The best shape of cluster for the extended Hubbard model on the dice lattice at n = 1

Spin-½ electrons move on an infinite two-dimensional lattice with sites A, B and C in each cell. Each cell's bonds, with the far end's cell offset in brackets, are A–B, B–A(1,0), C–A(1,0), B–A(0,1), C–A(0,1), C–A(1,1). Coordination numbers are 6 for A, and 3 for B and C.

  H = Σ_bonds [−t T_ij + V q_i q_j] + Σ_sites (U/2) q_i²,

with T_ij = Σ_σ (c†_iσ c_jσ + h.c.) and q_i = n_i − 1. Here t = 1, V = 0.5 and U = 1. There is n = 1 electron per site, and e is the ground-state energy per site.

Which of these clusters of five sites gives the highest lower bound on e? Sites are named by position, so B10 is site B of cell (1,0).
  (a) A00 B00 A01 B01 A10
  (b) A00 B00 C00 A01 B01
  (c) A01 B01 A10 B10 A11
  (d) B00 C00 A01 B10 A11
  (e) B01 C01 C10 A11 B11
  (f) A00 B00 C00 A01 A10
  (g) B00 C00 A01 B01 A10

Bounds are rounded outwards (lower ones down, upper ones up), and a tiny safety margin can shift even round values. Gaps come from the printed numbers.

Averaging a ground state over the lattice's symmetries keeps its energy and gives equivalent terms equal means. The equivalent sites are B ~ C. So if a cluster operator h has the same total coefficient, for each type of term, as one cell of H, then 3e = ⟨h⟩, which is at least the lowest level λ of h over all sectors of particle number and Sᶻ. Particle–hole symmetry makes a chemical potential unnecessary. A cluster's means refer to the lowest state of h, or to a mixture if there are several. A cell has six bonds, so with the sites numbered as listed, equal weights are:
cluster | bonds | shape | weight of a bond | of a site (A, B)
(a) | 12 23 25 34 | tree | 3/2 | 1/3, 1
(b) | 12 24 34 45 | tree | 3/2 | 1/2, 2/3
(c) | 12 25 34 45 | path | 3/2 | 1/3, 1
(d) | 13 23 25 45 | path | 3/2 | 1/2, 2/3
(e) | 14 24 34 45 | star | 3/2 | 1, 1/2
(f) | 12 24 25 34 35 | 4-ring, one dangling site | 6/5 | 1/3, 1
(g) | 13 15 23 25 34 | 4-ring, one dangling site | 6/5 | 1/2, 2/3

Upper bounds come from trial states. Uncorrelated sites, filled at random so as to minimize just the on-site terms, have energy 0. A Hartree–Fock state (local spins up to 0.27, a net spin of 0.17 per site) gives e ≤ −1.3486. Separate strips holding 5/6 of the bonds, in matrix-product states of bond dimension 50, give e ≤ −1.2149. A gap is the distance from a lower bound to −1.3486, relative to the energy 1.3486 gained over the uncorrelated sites.

N lists the particle numbers in one optimal mixture, with uncertified probabilities.
cluster | equal weights | optimized weights | gap | N | seconds
(a) | −2.6188 | −2.2631 | 68% | 2 (0.03), 3 (0.06), 4 (0.21), 5 (0.40), 6 (0.21), 7 (0.06), 8 (0.03) | 0.2
(b) | −2.6361 | −2.2780 | 69% | 4 (0.213), 5 (0.574), 6 (0.213) | 0.2
(c) | −2.7412 | −2.6603 | 97% | 4 (0.256), 5 (0.488), 6 (0.256) | <0.1
(d) | −2.7527 | −2.6613 | 97% | 4 (0.207), 5 (0.587), 6 (0.206) | <0.1
(e) | −1.9706 | −1.9706 | 46% | 5 | <0.1
(f) | −2.2072 | −2.0443 | 52% | 4 (0.463), 5 (0.074), 6 (0.463) | 0.2
(g) | −2.2018 | −2.0314 | 51% | 4 (0.456), 5 (0.089), 6 (0.455) | 0.2

Cluster (e) is best either way. More bonds do not settle it: (f) has 5, against 4 in (e). Reweighting helps (b) most, by 0.3581.

The weights of (d) round to
  h = −2.05(T_13 + T_45)/2 − 3.95(T_23 + T_25)/2 + 0.5(q_3² + q_5²)/2 + 0.07(q_1² + q_4²)/2 + 0.93 q_2² + 0.79(q_1 q_3 + q_4 q_5)/2 + 2.21(q_2 q_3 + q_2 q_5)/2.
With 0, 1, 2, … electrons the lowest levels are about 4.50, −0.91, −5.18, −6.65, −7.984, −7.983, −7.984, −6.65, −5.18, −0.91, 4.50. The proved minimum gives e ≥ −7.9842/3 = −2.6614. A separate certificate, not shown, has less rounded coefficients, and its own minimum over all particle numbers gives −2.6613.

The weights of (g) round to
  h = −3.01(T_13 + T_23)/2 − 2.51(T_15 + T_25)/2 − 0.48 T_34 + 0.41 q_3² + 0.09 q_5² + 0.87(q_1² + q_2²)/2 + 0.13 q_4² + 2.34(q_1 q_3 + q_2 q_3)/2 + 0.71(q_1 q_5 + q_2 q_5)/2 − 0.05 q_3 q_4.
The levels are about 4.50, −0.37, −4.51, −5.36, −6.094, −6.094, −6.094, −5.36, −4.51, −0.37, 4.50. The proved minimum gives e ≥ −6.0941/3 ≥ −2.0314.

For (e) the weights round to
  h = −6(T_14 + T_24 + T_34 + T_45)/4 + 0.5 q_4² + (q_1² + q_2² + q_3² + q_5²)/4 + 3(q_1 q_4 + q_2 q_4 + q_3 q_4 + q_4 q_5)/4.
The levels are about 4.50, −1.00, −5.70, −5.70, −5.77, −5.912, −5.77, −5.70, −5.70, −1.00, 4.50. The proved minimum gives e ≥ −5.9117/3 ≥ −1.9706.

The gap 0.6220 of (e) splits among the terms of H by the difference of their uncertified means:
term | coefficient per site | mean in the bound | in the best trial state | part of the gap
T_ij | −2 | 0.999 | 0.740 | 0.518
q_i² on A | 1/6 | 0.507 | 0.496 | −0.002
q_i² on B and C | 1/3 | 0.210 | 0.352 | 0.047
q_i q_j | 1 | −0.127 | −0.068 | 0.059

Two shapes can share H, each adding its own λ. Pairing (e) with (f) gives −1.9499, with (g) −1.9530 and with (a) −1.9641, and pairing it with (b), (c) or (d) gains nothing at this precision.

Result: −1.9499 ≤ e ≤ −1.3486, a gap of 45%. The lower bound comes from pairing (e) with (f), by a separate certificate that is not shown.

With U and V set to zero, the optimized bounds become (a) −2.3095, (b) −2.3095, (c) −2.6667, (d) −2.6667, (e) −2.0001, (f) −2.0001 and (g) −2.0001, so now (e), (f) and (g) tie for best.